The monomer–dimer gas on the pyrochlore lattice with two types of bond

The infinite pyrochlore lattice has sites A, B, C and D in each cell (r₁,r₂,r₃). With a bare letter meaning cell 0, the bonds of type 1 are the translates of A–C, A–C(0,−1,0), A–D, A–D(0,0,−1), B–C, B–C(1,−1,0), B–D and B–D(1,0,−1); those of type 2 are the translates of A–B, A–B(−1,0,0), C–D and C–D(0,1,−1). Dimers cover bonds, no two sharing a site, with activity 3z on type 1 and z on type 2, where z = 2. Bound the pressure p = lim (ln Z)/N per site.

Bounds are rounded outwards (lower ones down, upper ones up), and the gaps between them come from the printed numbers.

By Heilmann–Lieb the matching polynomial's roots are real, with squares x ≤ 4×13 = 52, as a path continues along bonds of total weight at most 13. So p is the mean of g(x) = ½ ln(1 + 2x), whose derivatives alternate in sign. By Godsil, ⟨xᵏ⟩ counts closed walks of length 2k on the tree of self-avoiding paths, each outward step weighted by its activity over z.

From any site, the paths of 1, 2, … steps weigh 14, 158, 1682, 17606, 186026, and the closed walks of 2, 4, … steps 14, 14² + 4×3×11 + 2×13 = 354, 14³ + 2×14×158 + 4×3×11² + 2×13² + 1682 = 10640, then 347590 and 11931864.
With eight rings of 3 bonds per cell, of total weight 72, the mean first departs from that on the tree of all non-reversing paths at k = 3: 10748 − 6×72/4 = 10640.

For k = 0, 1, …, the moments mₖ = ⟨xᵏ⟩ begin 1, 14, 354, 10640, 347590, 11931864, 423384864, 15385841520. The means of (52 − x)xᵏ begin 38, 374, 7768, 205690, 6142816, 197072064.

A Gauss, Radau or Lobatto rule replaces the spectrum by a few weighted nodes with the same moments up to order K, fixing none, one or both ends of x's range as nodes. The others are the roots of a polynomial that is orthogonal under the weight which vanishes at those ends. The rule integrates a Hermite interpolant of g, whose remainder has one sign, so rules with a node at 0 give lower bounds and the others upper bounds.
K = 1: Lobatto gives (19/26) g(0) + (7/26) g(52), so p ≥ 0.626.
   Gauss gives g(14), so p ≤ 1.684.
K = 2: Radau gives (79/177) g(0) + (98/177) g(177/7), so p ≥ 1.091.
   Radau gives (722/801) g(187/19) + (79/801) g(52) ≈ 1.365 + 0.230, so p ≤ 1.595.
K = 3: Lobatto gives 0.3845 g(0) + 0.57658 g(3884/187) + 0.03893 g(52) ≈ 0 + 1.0812 + 0.0906, so p ≥ 1.171.
   Gauss, from the roots of 79x² − 2842x + 11822, gives 0.6512 g(4.800) + 0.3488 g(31.17) ≈ 0.769 + 0.724, so p ≤ 1.493.
K = 4: Radau, from the roots of 5911x² − 274925x + 2459315, gives 0.2858 g(0) + 0.4739 g(12.09) + 0.2403 g(34.42) ≈ 0 + 0.764 + 0.510, so p ≥ 1.274.
   Radau, from the roots of 38827x² − 1227747x + 4146559, gives 0.59136 g(3.8449) + 0.39312 g(27.776) + 0.01552 g(52) ≈ 0.6393 + 0.7932 + 0.0361, so p ≤ 1.469.
K = 5: Lobatto, from the roots of x² − 42.180x + 326.11, gives 0.2586 g(0) + 0.451615 g(10.1961) + 0.28352 g(31.984) + 0.006292 g(52) ≈ 0 + 0.69165 + 0.59169 + 0.01464, so p ≥ 1.297.
   Gauss, from the roots of 702859x³ − 40276278x² + 565325829x − 1135178954, gives 0.47191 g(2.402) + 0.35455 g(18.446) + 0.17354 g(36.46) ≈ 0.4149 + 0.6443 + 0.3734, so p ≤ 1.433.

Gaps are relative to the last row's midpoint, p ≈ 1.38, and K = 9 is skipped.
K | p ≥ | p ≤ | gap/p
6 | 1.333 | 1.424 | 6.6%
7 | 1.342 | 1.407 | 4.7%
8 | 1.356 | 1.403 | 3.4%
10 | 1.367 | 1.392 | 1.8%
These rules and 10 exact moments took 0.7 s. The Mayer series begins 14 − 354 + 42560/3 − 695180 ≈ −681333, with growing terms. At K = 8, knowing only x ≤ 104 gives p ≤ 1.405, and having no ceiling p ≤ 1.407, which multiply the gap by 1.0 and 1.1.

The covered share of the sites is ρ = ⟨zx/(1 + zx)⟩. Its derivatives in x alternate too, and the rules without the top node are Padé approximants. These are the first few.
ρ ≤ 14z/(1 + 14z) ≤ 0.9656
ρ ≥ 98z/(7 + 177z) ≥ 0.5429
ρ ≤ (1106z + 11822z²)/(79 + 2842z + 11822z²) ≤ 0.9331
ρ ≥ (82754z + 1756456z²)/(5911 + 274925z + 2459315z²) ≥ 0.6919
K = 10 gives 0.810 ≤ ρ ≤ 0.869. The Bethe approximation, which ignores rings, gives p ≈ 1.3829, and that is not excluded by the bounds.